Ground-state energy of a 3:1 mixture of point ions with Z = 1 and 5 in 2 dimensions

Classical point ions of the species P and Q, with charges Z = 1 and 5, fill a plane in the proportions 3:1. The pair energy is Z_i Z_j/r. A rigid background of charge density −1 neutralizes them, so a formula unit takes the area 8. Bound E₀, the infimum of the energy per formula unit P₃Q over all periodic arrangements, with any cell.

Bounds are rounded outwards (lower ones down, upper ones up). Gaps and other differences come from the printed bounds.

Write 1/r = ∫ exp(−τr²) dτ/√(πτ). Each Gaussian is nonnegative and so is its transform, so it contributes at least the larger of 0 and ½[8π/τ − 28], from the mean density and ΣZ² = 28, before the background removes the first term. They cross at τ = (2/7)π. Integrating gives Onsager's smearing bound, E₀ ≥ −2 × 28 × √(2/7) ≥ −29.94.

Neutral crystals can coexist as thick slabs, and their energies add. The table gives Ewald energies per particle. It has the pure crystals and the best compounds tried (overall or for this composition), whose free parameters are tuned within a range.
formula | structure type | if unmixed | change | value, at most
P | triangular | – | – | −1.96051
Q | triangular | – | – | −21.91923
PQ | checkerboard | −11.93987 | −0.059 | −11.99865
PQ₂ | double rows (b/a = 3.73) | −15.26632 | −0.040 | −15.30637
P₂Q | double rows (b/a = 2.52) | −8.61342 | −0.063 | −8.67634
P₂Q | centred honeycomb | −8.61342 | −0.045 | −8.65804
P₃Q | centred kagome | −6.95019 | 0.019 | −6.93147
P₄Q | squares in squares | −5.95225 | −0.047 | −5.99921
P₆Q | triangles in triangles | −4.81176 | −0.019 | −4.83033
The lowest combination with the right composition is (1/2) P₂Q + (1/2) P₄Q, with E ≤ −28.0125. Here P₂Q is c2mm with a = 2.356 and b/a = 2.522, P at (0, 0.286), Q at (0, 0). Here P₄Q is p4mm with a = 3.000, Q at (0, 0), P at (0.238, 1/2).

More generally, replace each pair energy by a smooth h_ij(r) that is no larger. If the matrix of Fourier transforms ĥ_ij(k) is positive semidefinite, the sum of h over all pairs and self-pairs is a sum of squares over k, so keeping k = 0 alone gives E₀ ≥ [Σ n_i n_j ∫(h_ij − v_ij)/8 − Σ n_i h_ii(0)]/2, where n = 3, 1 and v_ij is the true pair energy. A semidefinite program takes h_ij as a Gaussian-smoothed pair energy plus a polynomial in r² times a Gaussian, and interval arithmetic verifies it. Its dual is the relaxed optimum, a set of neighbour shells (uncertified, and counted only above 0.02 neighbours) that no crystal need have. The table has the nearest shell of each kind of pair. Gaps are relative to the size of the upper bound.
method | P around P | Q around P | Q around Q | lower bound | gap | seconds (per Gaussian width)
Gaussians | – | – | – | −29.94 | 6.9% | –
degree 3 | 2.55 at 1.16 | 3.87 at 1.85 | 1.20×10⁴ at 4.08 | −28.158 | 0.52% | 0.8
degree 7 | 2.17 at 1.15 | 2.83 at 1.73 | 1.6 at 2.58 | −28.0627 | 0.18% | 0.9
degree 15 | 2.17 at 1.16 | 2.8 at 1.72 | 0.65 at 2.43 | −28.0588 | 0.17% | 1.7
degree 25 | 2.28 at 1.16 | 2.73 at 1.72 | 0.77 at 2.41 | −28.0572 | 0.16% | 3.6
So −28.0572 ≤ E₀ ≤ −28.0125. For comparison, P₂Q has 2 P around P at 1.25, 1 Q around P at 1.70 and 2 Q around Q at 2.36; P₄Q has 2 P around P at 1.11, 2 Q around P at 1.66 and 4 Q around Q at 3.00.

Do the species mix? For one species with Z = 1 at density 1, the same method proves an energy ε of at least −1.9605158 per particle. By scaling, a fully separated state, whatever its crystals, has E ≥ Σ n Z^(3/2) ε ≥ −27.8008, and the pure crystals above give E ≤ −27.8007. The combination above is lower, so mixing saves between 0.2117 and 0.2565 per formula unit.